LiH³⁺ at a bond length of 0.8, 3pπ state: a lower bound for an excited state, by cutting at its nodes

An electron moves around two fixed nuclei on the z axis: A, of charge 3, at z = −0.4, and B, of charge 1, at z = 0.4. Its distances are a from A and b from B. In atomic units, without the constant Coulomb energy between A and B,
  H = −∇²/2 + V, with V = −3/a − 1/b.
Use the prolate spheroidal coordinates λ = 5(a + b)/4 and μ = 5(a − b)/4, and let p = λ² − μ², so that λ ≥ 1, −1 ≤ μ ≤ 1 and V = 5μ/p − 10λ/p. The eigenfunctions with angular momentum 1 about the axis can be taken to be (x + iy) times a function of λ times a function of μ. E is the energy of the one with one node in λ and no nodes in μ, named here by its united-atom limit. Numerically, E ≈ −0.841791 (computed). The task is to prove E ≥ −0.843 without a basis set.

With the factor x + iy taken out, 0.32p(H + 0.843) acts as the sum of
  L = −(λ² − 1)∂²/∂λ² − 4λ∂/∂λ + 0.26976λ² − 3.2λ and
  M = −(1 − μ²)∂²/∂μ² + 4μ∂/∂μ + 1.6μ − 0.26976μ².
Let F be L's eigenvalue with one node, and G be M's with no nodes. If −0.843 is replaced by a higher energy, F + G falls, because p > 0, and it vanishes at E. So the claim is that F + G ≥ 0. Numerically F ≈ 0.19327 and G ≈ −0.18358, so the two lower bounds can afford to lose 0.00969 between them.

To bound an eigenvalue with n nodes, cut the range at any n points. Vanishing there is n conditions, so by the min–max principle the eigenvalue is at least the lowest of the pieces' own lowest eigenvalues, for functions that vanish at the cuts. Nothing is lost if the cuts are at the true nodes. By Barta's inequality, a piece's lowest eigenvalue is at least the infimum of w = Lφ/φ, or Mφ/φ, for any smooth φ that is positive inside it. Take φ to be exp(−S) times a factor that vanishes at the cuts, with separate coefficients in S on each piece. Each round works on one variable, and first tries moving its cuts, if any are free to move. If there are none, or that wins back too little of the loss, it adds a term instead. The terms to try are drawn at random from a short list, with some constants sized from the computed mean of λ on its outermost piece. They are judged by the total over the pieces, since moving the cuts can share out a gain. Optimized values are only computed. The losses come from the printed numbers, as does the final percentage, which is rounded up.

A hydrogen-like 3p orbital with this energy has its radial node at r ≈ 1.54. At that distance from the axis in the midplane, λ = √(1 + 6.25r²), so first cut at λ = 4. With only λ in S, some piece has no bound (computed), so include ln(λ) too.
On 1 ≤ λ ≤ 4, with φ = (4 − λ) exp(−αλ − β ln(λ)),
  w = −β(λ² − 1)/λ² + 4β + (4α − 3.2)λ + 0.26976λ² − 2β(λ² − 1)/(λ(4 − λ)) − 2α(λ² − 1)/(4 − λ) + 4λ/(4 − λ) − (β/λ + α)²(λ² − 1).
The best choice is α ≈ 0.531 and β ≈ −0.011, for which inf w ≈ 0.48.
On λ ≥ 4, with φ = (λ − 4) exp(−αλ − β ln(λ)),
  w = −β(λ² − 1)/λ² + 4β + (4α − 3.2)λ + 0.26976λ² + 2β(λ² − 1)/(λ(λ − 4)) + 2α(λ² − 1)/(λ − 4) − 4λ/(λ − 4) − (β/λ + α)²(λ² − 1).
The best choice is α ≈ 0.500 and β ≈ 0.134, for which inf w ≈ −0.48.

μ needs no cut.
On −1 ≤ μ ≤ 1, with φ = exp(−αμ),
  w = −α²(1 − μ²) + (1.6 − 4α)μ − 0.26976μ².
The best choice is α ≈ 0.400, for which inf w ≈ −0.270.

Round 1. The bounds lose 0.67 on F and 0.086 on G, so work on F. The lowest piece is λ ≥ 4. A piece's level rises as it shrinks, so adjust the cut numerically, towards equal bounds. Rounded, the new cut is at λ = 4.216, and inf w on the pieces is 0.1858 and 0.1877.

Round 2. The bounds lose 0.0075 on F and 0.086 on G, so work on G. The best S is about 0.4μ, for which w is −0.249, −0.187, −0.160, −0.178 and −0.230 at μ = −0.9, −0.5, 0, 0.4 and 0.8. Try another term in S:
  term | inf w
  μ⁶ | −0.2214
  ln(2 − μ) | −0.1900
  μ⁴ | −0.2079
Keep ln(2 − μ), so that S = αμ + β ln(2 − μ).

Round 3. The bounds lose 0.0075 on F and 0.0064 on G, so work on F. An attempt to move the cut gains little. The piece whose bound is furthest below its own computed level is 1 ≤ λ ≤ 4.216, where the best S is about 0.50946λ − 0.0414 ln(λ), for which w is 0.1946, 0.1917, 0.1860, 0.2126 and 0.5573 at λ = 1.2, 1.9, 2.6, 3.3 and 4. Try another term in S:
  term | inf w on each piece
  1/(10 + λ) | 0.19174, 0.19210
  ln(1 + λ) | 0.19331, 0.19209
  ln(10 + λ) | 0.19135, 0.19001
  1/(1 + λ) | 0.18842, 0.19145
  λ² | 0.19066, 0.18767
On the unbounded piece, λ² or λ³ would send w to −∞, so neither is ever used there, and the last entry in such a row is just the old bound.
Keep ln(1 + λ), which has the highest total, so that S = αλ + β ln(λ) + γ ln(1 + λ).

The bounds are now about 0.19209 and −0.18997, whose sum is safely positive. So it is enough to prove F ≥ 0.191 and G ≥ −0.191. On each piece, try subsets of the terms, and keep the fewest that leave room for rounding. Round their coefficients one at a time, optimizing the rest again. With these rounded coefficients, each piece's inequality is one for a polynomial on an interval, and is proved by Bernstein subdivision:
  1 ≤ λ ≤ 4.216: φ = (4.216 − λ) exp(−S) with S = 0.5218λ − 0.1 ln(1 + λ) gives w ≥ 0.191
  λ ≥ 4.216: φ = (λ − 4.216) exp(−S) with S = 0.5193λ − 0.024 ln(λ) − 0.057 ln(1 + λ) gives w ≥ 0.191
  −1 ≤ μ ≤ 1: φ = exp(−S) with S = 0.457μ + 0.11 ln(2 − μ) gives w ≥ −0.191
Hence F + G ≥ 0, and E ≥ −0.843, which is within 0.15% of the computed E.